Density-matrix bounds for SnH₃⁻ along its umbrella motion at Sn, (8e, 7o)

The model geometry is C3v, with these bond lengths in Å: each Sn–H 1.81. Angle: H1–Sn–H2 92°. The three bonds of Sn make equal angles θ with a plane through it, and are tilted rigidly, at fixed azimuths, to θ = 0°, 10°, 15°, 20°, 25°, 30° and 40°. At each point H is the Coulomb Hamiltonian of 8 electrons in the 7 natural orbitals of a ¹A′ CASSCF/def2-SVP (core potential on Sn) solution, with 9 inner orbitals (6 a′, 3 a″) kept full. This finite model is defined by its integrals in double precision, and its lower bounds say nothing about the continuum.

Orbitals at 30° (Cs labels; main atomic weights):
1 (a′): on Sn; Sn 5s 74%, Sn 5p 17%
2 (a′): σ(Sn–H); Sn 5p 52%, H 1s 45%
3 (a′): σ(Sn–H1); H1 1s 41%, Sn 5p 37%
4 (a″): σ(Sn–H2, Sn–H3); H2/H3 1s 62%, Sn 5p 37%
5 (a′): σ*(Sn–H); H 1s 45%, Sn 5p 29%
6 (a′): σ*(Sn–H1); Sn 5p 60%, H1 1s 25%
7 (a″): σ*(Sn–H2, Sn–H3); Sn 5p 60%, H2/H3 1s 37%

E(θ) is H's lowest singlet eigenvalue, in millihartree (mEh) from −215.061 hartree. The correlation energy will mean its depth below the restricted Hartree–Fock solution of H that is reached from Φ, the closed-shell determinant of these orbitals with most weight in that state. How do the lower bounds hold up along this path, and do MP2 or coupled cluster fall below them?

Energy bounds are rounded outwards (lower ones down, upper ones up), and MP2, CCSD and CCSD(T) energies towards E. The bounds' gaps, and the percentages that follow, come from the printed numbers.

⟨H⟩ is linear in the one- and two-electron density matrices (the moments), so its minimum under conditions that every state obeys is a lower bound, here certified in interval arithmetic. The minimizing moments are called the optimum. With annihilators a, occupations n = a†a and their total N, ⟨B†B⟩ ≥ 0 for any linear combination B of monomials aa (D), a†a† (Q) or a†a (G). For aaa (T1) or a†aa (T2), the three-electron terms cancel in ⟨B†B + BB†⟩ ≥ 0. The moments are spin-invariant, and obey the sum rules ⟨X(N − 8)⟩ = ⟨XS_z⟩ = 0 for X = 1 or a†a.

Full CI gives the trial state Ψ (¹A′), which is numerically exact, so the gaps below are the lower bounds' own slack.
θ | natural occupations | weight of Φ | correlation energy | E ≤
0° | 1.99 1.98 1.95 1.95 0.07 0.02 0.02 | 0.94 | 54.4 | 21.480
10° | 2.00 1.97 1.96 1.96 0.06 0.03 0.03 | 0.94 | 54.2 | −0.922
15° | 2.00 1.97 1.96 1.96 0.05 0.03 0.03 | 0.95 | 52.5 | −17.848
20° | 2.00 1.97 1.96 1.96 0.05 0.03 0.03 | 0.95 | 50.8 | −32.679
25° | 2.00 1.97 1.97 1.97 0.04 0.03 0.03 | 0.95 | 49.7 | −43.548
30° | 2.00 1.97 1.97 1.97 0.03 0.03 0.03 | 0.95 | 49.4 | −49.464
40° | 2.00 1.97 1.96 1.96 0.04 0.04 0.03 | 0.95 | 51.7 | −44.516

Lower bounds, with each gap as a share of the correlation energy:
θ | DQ | DQG | DQG+T1 | DQG+T1+T2
0° | −8.5 (55%) | 16.36 (9.4%) | 20.686 (1.5%) | 21.422 (0.11%)
10° | −35.5 (64%) | −5.53 (8.5%) | −1.910 (1.8%) | −0.969 (0.087%)
15° | −55.2 (71%) | −22.03 (8.0%) | −18.885 (2.0%) | −17.887 (0.074%)
20° | −71.3 (76%) | −36.46 (7.4%) | −33.745 (2.1%) | −32.712 (0.065%)
25° | −82.0 (77%) | −47.00 (6.9%) | −44.644 (2.2%) | −43.575 (0.054%)
30° | −86.0 (74%) | −52.93 (7.0%) | −50.542 (2.2%) | −49.486 (0.045%)
40° | −72.7 (55%) | −48.00 (6.7%) | −45.460 (1.8%) | −44.536 (0.039%)
mean seconds | 0.08 | 0.1 | 0.3 | 1.9

Next is the DQG optimum, uncertified. An eigenvalue is the least value of a condition's mean square over B with coefficients of norm 1 (– if above −10⁻⁵).
θ | DQG gap | largest difference from Ψ's occupations | T1 eigenvalue | T2 eigenvalue | gap closed by T1
0° | 5.12 | 0.010 | −0.0071 | −0.011 | 84%
10° | 4.608 | 0.0079 | −0.0069 | −0.0097 | 79%
15° | 4.182 | 0.0062 | −0.0056 | −0.0087 | 75%
20° | 3.781 | 0.0043 | −0.0045 | −0.0078 | 72%
25° | 3.452 | 0.0034 | −0.0045 | −0.0077 | 68%
30° | 3.466 | 0.0054 | −0.0036 | −0.0059 | 69%
40° | 3.484 | 0.0051 | −0.0035 | −0.0052 | 73%

At 0°, where the DQG gap is largest in mEh, Ψ has the leading weights |2222000⟩ 0.942, |2220200⟩ 0.0090, |2202200⟩ 0.0090 (digits are occupations of that point's natural orbitals, in order). The DQG optimum violates T1, for example on orbitals 3 [σ(Sn–H1)], 4 [σ(Sn–H2, Sn–H3)], 5 [σ*(Sn–H)], 6 [σ*(Sn–H1)] and 7 [σ*(Sn–H2, Sn–H3)]. Take B₁ = a₇↑a₆↑a₄↑ and B₂ = a₆↑a₅↑a₃↑ (braces are anticommutators).
rounded mean of | Ψ | DQG
{B₁†, B₁} = n₄↑n₆↑n₇↑ + (1−n₄↑)(1−n₆↑)(1−n₇↑) = 1 − n₄↑ − n₆↑ − n₇↑ + n₄↑n₆↑ + n₄↑n₇↑ + n₆↑n₇↑ | 0.0134 | 0.0143
{B₂†, B₂} = n₃↑n₅↑n₆↑ + (1−n₃↑)(1−n₅↑)(1−n₆↑) | 0.0025 | 0.0003
{B₁†, B₂} = −[n₆↑ + (1−n₆↑)]a†₄↑a†₇↑a₅↑a₃↑ = −a†₄↑a†₇↑a₅↑a₃↑ | −0.0057 | −0.0058
In the last column the cross term's size exceeds the Cauchy–Schwarz limit √(0.0143×0.0003) = 0.0021. For B = B₁ + 2B₂, ⟨B†B + BB†⟩ = 0.0143 + 4×0.0003 − 4×0.0058 = −0.0077, against 0.0006 in Ψ. Alone, this 2×2 block gives E ≥ 16.48, closing 2.3% of the gap.

That optimum also violates T2, for example on orbitals 5 [σ*(Sn–H)], 6 [σ*(Sn–H1)] and 7 [σ*(Sn–H2, Sn–H3)]. Take B₁ = a†₇↓a₆↑a₅↑ and B₂ = a†₆↓a₇↑a₅↑.
rounded mean of | Ψ | DQG
{B₁†, B₁} = n₅↑n₆↑(1−n₇↓) + (1−n₅↑)(1−n₆↑)n₇↓ = n₇↓ + n₅↑n₆↑ − n₅↑n₇↓ − n₆↑n₇↓ | 0.0044 | 0.0011
{B₂†, B₂} = n₅↑(1−n₆↓)n₇↑ + (1−n₅↑)n₆↓(1−n₇↑) | 0.0044 | 0.0011
{B₁†, B₂} = −[n₅↑ + (1−n₅↑)]a†₆↑a†₆↓a₇↓a₇↑ = −a†₆↑a†₆↓a₇↓a₇↑ | −0.0020 | −0.0027
In the last column the cross term's size exceeds the Cauchy–Schwarz limit √(0.0011×0.0011) = 0.0011. For B = B₁ + B₂, ⟨B†B + BB†⟩ = 0.0011 + 0.0011 − 2×0.0027 = −0.0032, against 0.0048 in Ψ. Alone, this 2×2 block gives E ≥ 16.40, closing 0.8% of the gap.

At 30°, Ψ has the leading weights |2222000⟩ 0.952, |2112110⟩ 0.0062, |2121101⟩ 0.0062. The DQG optimum violates T1, for example on orbitals 2 [σ(Sn–H)], 3 [σ(Sn–H1)], 5 [σ*(Sn–H)] and 6 [σ*(Sn–H1)]. Take B₁ = a₅↑a₃↑a₂↑ and B₂ = a₆↑a₃↑a₂↑.
rounded mean of | Ψ | DQG
{B₁†, B₁} = n₂↑n₃↑n₅↑ + (1−n₂↑)(1−n₃↑)(1−n₅↑) = 1 − n₂↑ − n₃↑ − n₅↑ + n₂↑n₃↑ + n₂↑n₅↑ + n₃↑n₅↑ | 0.0061 | 0.0026
{B₂†, B₂} = n₂↑n₃↑n₆↑ + (1−n₂↑)(1−n₃↑)(1−n₆↑) | 0.0033 | 0.0025
{B₁†, B₂} = [n₂↑n₃↑ − (1−n₂↑)(1−n₃↑)]a†₅↑a₆↑ = −(1 − n₂↑ − n₃↑)a†₅↑a₆↑ | 0.0038 | 0.0037
In the last column the cross term's size exceeds the Cauchy–Schwarz limit √(0.0026×0.0025) = 0.0025. For B = B₁ − B₂, ⟨B†B + BB†⟩ = 0.0026 + 0.0025 − 2×0.0037 = −0.0023, against 0.0018 in Ψ. Alone, this 2×2 block gives E ≥ −52.90, closing 0.9% of the gap.

That optimum also violates T2, for example on orbitals 5 [σ*(Sn–H)], 6 [σ*(Sn–H1)] and 7 [σ*(Sn–H2, Sn–H3)]. Take B₁ = a†₆↓a₇↑a₅↑, B₂ = a†₇↓a₆↑a₅↑ and B₃ = a†₅↓a₇↑a₆↑.
rounded mean of | Ψ | DQG
{B₁†, B₁} = n₅↑(1−n₆↓)n₇↑ + (1−n₅↑)n₆↓(1−n₇↑) = n₆↓ − n₅↑n₆↓ + n₅↑n₇↑ − n₆↓n₇↑ | 0.0084 | 0.0103
{B₂†, B₂} = n₅↑n₆↑(1−n₇↓) + (1−n₅↑)(1−n₆↑)n₇↓ | 0.0084 | 0.0103
{B₃†, B₃} = (1−n₅↓)n₆↑n₇↑ + n₅↓(1−n₆↑)(1−n₇↑) | 0.0071 | 0.0045
{B₁†, B₂} = −[n₅↑ + (1−n₅↑)]a†₇↑a†₇↓a₆↓a₆↑ = −a†₇↑a†₇↓a₆↓a₆↑ | −0.0037 | −0.0041
{B₁†, B₃} = −[n₇↑ + (1−n₇↑)]a†₅↑a†₅↓a₆↓a₆↑ = −a†₅↑a†₅↓a₆↓a₆↑ | −0.0058 | −0.0075
{B₂†, B₃} = [n₆↑ + (1−n₆↑)]a†₅↑a†₅↓a₇↓a₇↑ = a†₅↑a†₅↓a₇↓a₇↑ | 0.0058 | 0.0075
For B = B₁ − B₂ + 2B₃, the last column gives ⟨B†B + BB†⟩ = 0.0103 + 0.0103 + 4×0.0045 + 2×0.0041 − 4×0.0075 − 4×0.0075 = −0.0132, against 0.0062 in Ψ. Alone, this 3×3 block gives E ≥ −52.91, closing 0.6% of the gap.

At 40°, Ψ has the leading weights |2222000⟩ 0.947, |2202200⟩ 0.0072, |2220020⟩ 0.0072. The DQG optimum violates T1, for example on orbitals 1 [on Sn], 5 [σ*(Sn–H1)] and 6 [σ*(Sn–H2, Sn–H3)]. For B = a₆↑a₅↑a₁↑, {B†, B} = n₁↑n₅↑n₆↑ + (1−n₁↑)(1−n₅↑)(1−n₆↑) = 1 − n₁↑ − n₅↑ − n₆↑ + n₁↑n₅↑ + n₁↑n₆↑ + n₅↑n₆↑ has the mean 0.0006 in Ψ, but −0.0012 in that optimum. Alone, this inequality gains next to nothing.

MP2, CCSD (iterated from the CISD amplitudes) and CCSD(T) are floating-point values for the same H, on the restricted Hartree–Fock solution that Φ relaxes to.
θ | HOMO–LUMO gap (hartree) | MP2 | CCSD | CCSD(T)
0° | 0.37 | 42.4 | 22.00 | 21.669
10° | 0.43 | 19.9 | −0.55 | −0.796
15° | 0.49 | 1.9 | −17.55 | −17.753
20° | 0.55 | −14.0 | −32.44 | −32.605
25° | 0.62 | −25.6 | −43.360 | −43.490
30° | 0.63 | −31.8 | −49.322 | −49.421
40° | 0.60 | −25.8 | −44.455 | −44.505
All the values shown lie above the upper bounds, and so above E.

One point's lower bound and another's upper bound enclose E(0°) − E(30°), which the trial energies put at 70.944.
conditions | at least | at most | width over that
DQG | 16.36 − (−49.464) = 65.824 | 21.480 − (−52.93) = 74.41 | 12%
DQG+T1 | 20.686 − (−49.464) = 70.15 | 21.480 − (−50.542) = 72.022 | 2.6%
DQG+T1+T2 | 21.422 − (−49.464) = 70.886 | 21.480 − (−49.486) = 70.966 | 0.11%
DQG proves that 30° is the lowest of these points in this orbital space, whereas DQ cannot rule out 15°, 20°, 25° or 40°.